Sums of squares for the gap of a qubit chain with a matrix-product ground state

On an infinite chain with the states |0⟩, |1⟩, Ω has amplitudes ⋯A(s₁)A(s₂)⋯, where
A(0) = [[1,2], [−1,−1]]
A(1) = [[1,1], [2,1]]
In H = Σhᵢ, each h projects 3 adjacent sites on the kernel of their density matrix in Ω. Bound the bulk gap Δ.

All bounds are rounded outwards (lower ones down, upper ones up). The percentage width comes from the printed bounds, as does the percentage after “at least”, which is rounded down.

The entries of A(s₁)A(s₂)A(s₃) give the 3-site states that occur in Ω:
(1,1): −|000⟩ − |001⟩ + 2|010⟩ + 11|011⟩ − |100⟩ + 2|101⟩ + |110⟩ + 7|111⟩
(1,2): −2|000⟩ − |001⟩ + 7|010⟩ + 8|011⟩ − |100⟩ + |101⟩ + 4|110⟩ + 5|111⟩
(2,1): |000⟩ − 2|001⟩ − |010⟩ − 7|011⟩ − 2|100⟩ + 7|101⟩ + |110⟩ + 10|111⟩
(2,2): |000⟩ − |001⟩ − 4|010⟩ − 5|011⟩ − |100⟩ + 4|101⟩ + 5|110⟩ + 7|111⟩
They span 4 of 8 dimensions. Products of length 2 span all 2×2 matrices and 3 sites have exactly 4 zero-energy states. So on any longer stretch those differ only by their end indices, and Ω is the infinite chain's only one. The range of h is the orthogonal complement, spanned by these vectors:
|001⟩ − |100⟩
|000⟩ − 2|001⟩ − |100⟩ − |101⟩
4|000⟩ + |001⟩ + |010⟩ + 2|100⟩ − |101⟩ + |111⟩
2|000⟩ − |001⟩ + |011⟩ − 2|100⟩ + 4|101⟩ + |110⟩ − 3|111⟩

The transfer map E(X) = ΣA(s)XA(s)ᵀ is [[2,3,3,5], [1,0,0,−1], [1,0,0,−1], [5,3,3,2]] on X₁₁,X₁₂,X₂₁,X₂₂. From (x + 3)x²(x − 7) = 0 its top eigenvalue is λ = 7, with left eigenvector L = [[41,30], [30,29]] and right R = diag(1, 1). The next in modulus is −3, so the correlation length is 1.18.

One site has density matrix [[83,96], [96,407]]/490. A single mode Σₓe^(ikx)(Oₓ − ⟨O⟩)Ω is orthogonal to Ω, so Δ is at most its energy f/S, where f and S are the Fourier sums over all x of ⟨O₀†HOₓ⟩ and of the connected Cₓ = ⟨O₀†Oₓ⟩. Cₓ and S come from unrounded values. Leaving out each O that repeats a bound:
O | ⟨O⟩ | C₀, C₁, C₂ | f | k | S | Δ ≤
|0⟩⟨0| | 83/490 | 0.141, −0.00828, 0.0108 | 0.1517 + 0.08441 cos k + 9.844×10⁻⁶ cos 2k | π | 0.1952 | 0.345
|0⟩⟨1| | 48/245 | 0.792, 0.0263, 0.0433 | 1.003 + 0.6916 cos k + 0.01940 cos 2k | π | 0.8912 | 0.372
|1⟩⟨0| | 48/245 | 0.131, 0.0263, 0.0433 | 0.17105 + 0.18034 cos k + 0.082663 cos 2k | π | 0.22999 | 0.320
Optimizing a plane wave of one tensor B that replaces the A's on 1, 2, 3, 4, 5, 6 sites (4, 8, 16, 32, 64, 128 parameters, 0.1 s) gives Δ ≤ 0.24549, 0.245369, 0.245363, 0.245362, 0.245362, 0.245362 at k = π.

A short certificate, checked exactly, is M = 0.5{h₁,h₂} + 0.5{h₂,h₃} + {h₁,h₃} + 0.2h₁ + 0.43h₂ + 0.19h₃ ≥ 0, with h² = h. The anticommutators have total weight 1 at each distance up to 2, as in H², and farther terms commute and have products ≥ 0. So the translates of M add up to at most H² − 0.18H, and Δ ≥ 0.18.

Lower bounds. Let εₘ be the least nonzero level of m consecutive terms with open ends. Terms more than 2 apart commute, so their products are ≥ 0, and ‖h‖ ≤ 1. Squaring the block and adding its translates, as Knabe did, then gives Δ ≥ (mεₘ − 2²)/(m − 2), which no length below makes positive. More flexibly, a semidefinite program makes Σᵢⱼhᵢhⱼ/(m − |i − j|) − γΣhᵢ/m + Y⊗1 − 1⊗Y ≥ 0 on the block, where Y acts on the excited states of m − 1 terms, within each class of strings that they connect. Over all translates Y cancels and only distant products are missing, so H² ≥ γH and Δ ≥ γ.
m | largest matrix | εₘ ≥ | unknowns in Y | γ | seconds
3 | 32 | 0.3811 | 78 | 0.2437 | 0.03
4 | 64 | 0.3368 | 406 | 0.24514 | 0.2
5 | 128 | 0.3127 | 1830 | 0.245307 | 2
6 | 256 | 0.2963 | – | not run | 0.03
7 | 512 | 0.2856 | – | not run | 0.2

What mattered at m = 5. Each version of that inequality is limited by a worst block state (uncertified), whose products at distance 0, 1, … add up to about the best γ, in units of its energy. With Y = 0 it has 10.6, 25.8, 27.2, 25.8, 10.6% of its energy on successive terms, whereas Y forces equal shares.
version | products by distance | γ
Y = 0 | 1.000, −0.891, 0.045, 0.0002, ≈0 | 0.154
no products beyond distance 2 | 1.000, −0.790, 0.035 | 0.24494
full | 1.000, −0.790, 0.035, 0.0003, ≈0 | 0.245307

So 0.245307 ≤ Δ ≤ 0.245362, a width of 0.022% of the upper bound. The level ε₇ exceeds Δ by at least 16%. A ring of 14 sites has gap 0.245362 (uncertified).